Testing second-order perturbation theory for a linear rotor in an axial field

(a) A linear rotor has H = L² + V with V = −4 cos θ + cos²θ, in units of its rotational constant. E₀ is its lowest energy with L_z = 1. Let C be the energy through second order in P = V. First order is too high and the second-order term is negative, which suggests E₀ ≥ C. Prove or refute this.
(b) As in (a), with V = −4 cos θ + 2 cos²θ.

Bounds are rounded outwards (lower ones down, upper ones up), and in the proof C is rounded towards E₀. Gaps and percentages come from the rounded numbers as printed.

(a) Writing ψ = f(θ) sin θ e^(iϕ) turns H into −∇² + V on f, where ∇²f = f″ + 3f′ cot θ, with weight sin³θ, and V gains the constant 2. With c = cos θ ∈ [−1, 1] and the constant 2 included, V = c² − 4c + 2.

Without P = c² − 4c the state is φ = 1, at energy 2. Averaging over the normalized measure, ⟨cⁿ⁺²⟩/⟨cⁿ⟩ = (n + 1)/(n + 5) and odd moments vanish, so ⟨c²⟩ = 1/5 and ⟨c⁴⟩ = 3/35. Then the first order is ⟨c² − 4c⟩ = 1/5. The correction gφ solves −∇²g = −c² + 4c + 1/5, and matching powers gives g = c − c²/10. The second order is
  ⟨g(P − 1/5)⟩ = ⟨−c⁴/10 + 7c³/5 − 199c²/50 − c/5⟩ = −3/350 − 199/250 = −704/875
so C = 2 + 1/5 − 704/875 = 1221/875 < 1.39543.

For real W(θ), integrating ‖f′ + Wf‖² by parts gives H = A†A + U, with A = d/dθ + W and U = V + div W − W², where div W = W′ + 3W cot θ. As A†A ≥ 0, E₀ ≥ inf U, and a number lies under U if the difference can be written with no negative term. With W = (bc + a) sin θ, U = b²c⁴ + 2abc³ + (a² − b² + 5b + 1)c² + (−2ab + 4a − 4)c − a² − b + 2, and inf U is largest near a = 0.868 and b = −0.247. For W = (7/8 − c/4) sin θ,
  div W = −5c²/4 + 7c/2 + 1/4 and W² = −c⁴/16 + 7c³/16 − 45c²/64 − 7c/16 + 49/64
  U = c⁴/16 − 7c³/16 + 29c²/64 − c/16 + 95/64
  U − 22/15 = c⁴/16 − 7c³/16 + 29c²/64 − c/16 + 17/960 = (15/272)(c − 17/30)² + c²(1 − c)(3/8 − c/16) + 25c²/1088 ≥ 0
so E₀ ≥ 22/15 > 1.46666. That exceeds C, so the claim is true here.

Upper bound. The mean energy of any trial state is at least E₀. Take f = 1 + 3c/4, so that f′ = −(3/4) sin θ. Averaging over the normalized measure, ⟨cⁿ⁺²⟩/⟨cⁿ⟩ = (n + 1)/(n + 5) and odd moments vanish, so ⟨c²⟩ = 1/5 and ⟨c⁴⟩ = 3/35. Then
  norm = ⟨9c²/16 + 3c/2 + 1⟩ = 9/80 + 1 = 89/80
  kinetic = ⟨−9c²/16 + 9/16⟩ = −9/80 + 9/16 = 9/20
  potential = ⟨9c⁴/16 − 3c³/4 − 31c²/8 − c + 2⟩ = 27/560 − 31/40 + 2 = 713/560
and E₀ ≤ (9/20 + 713/560)/(89/80) = 965/623 < 1.54896.

A more flexible state does better. Take f = 1 + 11c/12 + c²/4, so that f′ = (−c/2 − 11/12) sin θ. With ⟨c⁶⟩ = 1/21 as well,
  norm = ⟨c⁴/16 + 11c³/24 + 193c²/144 + 11c/6 + 1⟩ = 3/560 + 193/720 + 1 = 3209/2520
  kinetic = ⟨−c⁴/4 − 11c³/12 − 85c²/144 + 11c/12 + 121/144⟩ = −3/140 − 17/144 + 121/144 = 883/1260
  potential = ⟨c⁶/16 + 5c⁵/24 − 53c⁴/144 − 47c³/18 − 263c²/72 − c/3 + 2⟩ = 1/336 − 53/1680 − 263/360 + 2 = 3127/2520
and E₀ ≤ (883/1260 + 3127/2520)/(3209/2520) = 4893/3209 < 1.52478.

So 1.46666 ≤ E₀ ≤ 1.52478, a gap of 1.3% of the height above the bottom of the well (4.52). Numerically (uncertified) E₀ ≈ 1.524521. On the same scale the lower bound misses it by 1.3%, and the upper bounds 1.54896 and 1.52478 by 0.54% and 0.0057%. C ≈ 1.395429 lies below the numerical E₀ by 2.9% of that scale.

(b) With c = cos θ ∈ [−1, 1] and the constant 2 included, V = 2c² − 4c + 2.

Without P = 2c² − 4c the state is φ = 1, at energy 2. Averaging over the normalized measure, ⟨cⁿ⁺²⟩/⟨cⁿ⟩ = (n + 1)/(n + 5) and odd moments vanish, so ⟨c²⟩ = 1/5 and ⟨c⁴⟩ = 3/35. Then the first order is ⟨2c² − 4c⟩ = 2/5. The correction gφ solves −∇²g = −2c² + 4c + 2/5, and matching powers gives g = c − c²/5. The second order is
  ⟨g(P − 2/5)⟩ = ⟨−2c⁴/5 + 14c³/5 − 98c²/25 − 2c/5⟩ = −6/175 − 98/125 = −716/875
so C = 2 + 2/5 − 716/875 = 1384/875 < 1.5818.

With W = (bc + a) sin θ, U = b²c⁴ + 2abc³ + (a² − b² + 5b + 2)c² + (−2ab + 4a − 4)c − a² − b + 2, and inf U is largest near a = 0.816 and b = −0.387. For W = (13/16 − 3c/8) sin θ,
  div W = −15c²/8 + 13c/4 + 3/8 and W² = −9c⁴/64 + 39c³/64 − 133c²/256 − 39c/64 + 169/256
  U = 9c⁴/64 − 39c³/64 + 165c²/256 − 9c/64 + 439/256
  U − 17/10 = (c − 1/6)²(1 − c)(27/64 − 9c/64) + (1/32)(c + 1/4)² + 3/2560 ≥ 0
so E₀ ≥ 17/10 = 1.7. That exceeds C, so the claim is true here.

Upper bound. Take f = 1 + 3c/4, so that f′ = −(3/4) sin θ. Averaging over the normalized measure, ⟨cⁿ⁺²⟩/⟨cⁿ⟩ = (n + 1)/(n + 5) and odd moments vanish, so ⟨c²⟩ = 1/5 and ⟨c⁴⟩ = 3/35. Then
  norm = ⟨9c²/16 + 3c/2 + 1⟩ = 9/80 + 1 = 89/80
  kinetic = ⟨−9c²/16 + 9/16⟩ = −9/80 + 9/16 = 9/20
  potential = ⟨9c⁴/8 + 3c³/4 − 23c²/8 − c + 2⟩ = 27/280 − 23/40 + 2 = 213/140
and E₀ ≤ (9/20 + 213/140)/(89/80) = 1104/623 < 1.7721.

A more flexible state does better. Take f = 1 + 5c/6 + c²/12, so that f′ = (−c/6 − 5/6) sin θ. With ⟨c⁶⟩ = 1/21 as well,
  norm = ⟨c⁴/144 + 5c³/36 + 31c²/36 + 5c/3 + 1⟩ = 1/1680 + 31/180 + 1 = 5911/5040
  kinetic = ⟨−c⁴/36 − 5c³/18 − 2c²/3 + 5c/18 + 25/36⟩ = −1/420 − 2/15 + 25/36 = 176/315
  potential = ⟨c⁶/72 + c⁵/4 + 85c⁴/72 + c³/6 − 53c²/18 − 2c/3 + 2⟩ = 1/1512 + 17/168 − 53/90 + 2 = 817/540
and E₀ ≤ (176/315 + 817/540)/(5911/5040) = 31324/17733 < 1.7665.

So 1.7000 ≤ E₀ ≤ 1.7665, a gap of 1.8% of the height above the bottom of the well (3.77). Numerically (uncertified) E₀ ≈ 1.76505. On the same scale the lower bound misses it by 1.7%, and the upper bounds 1.7721 and 1.7665 by 0.19% and 0.038%. C ≈ 1.58171 lies below the numerical E₀ by 4.9% of that scale.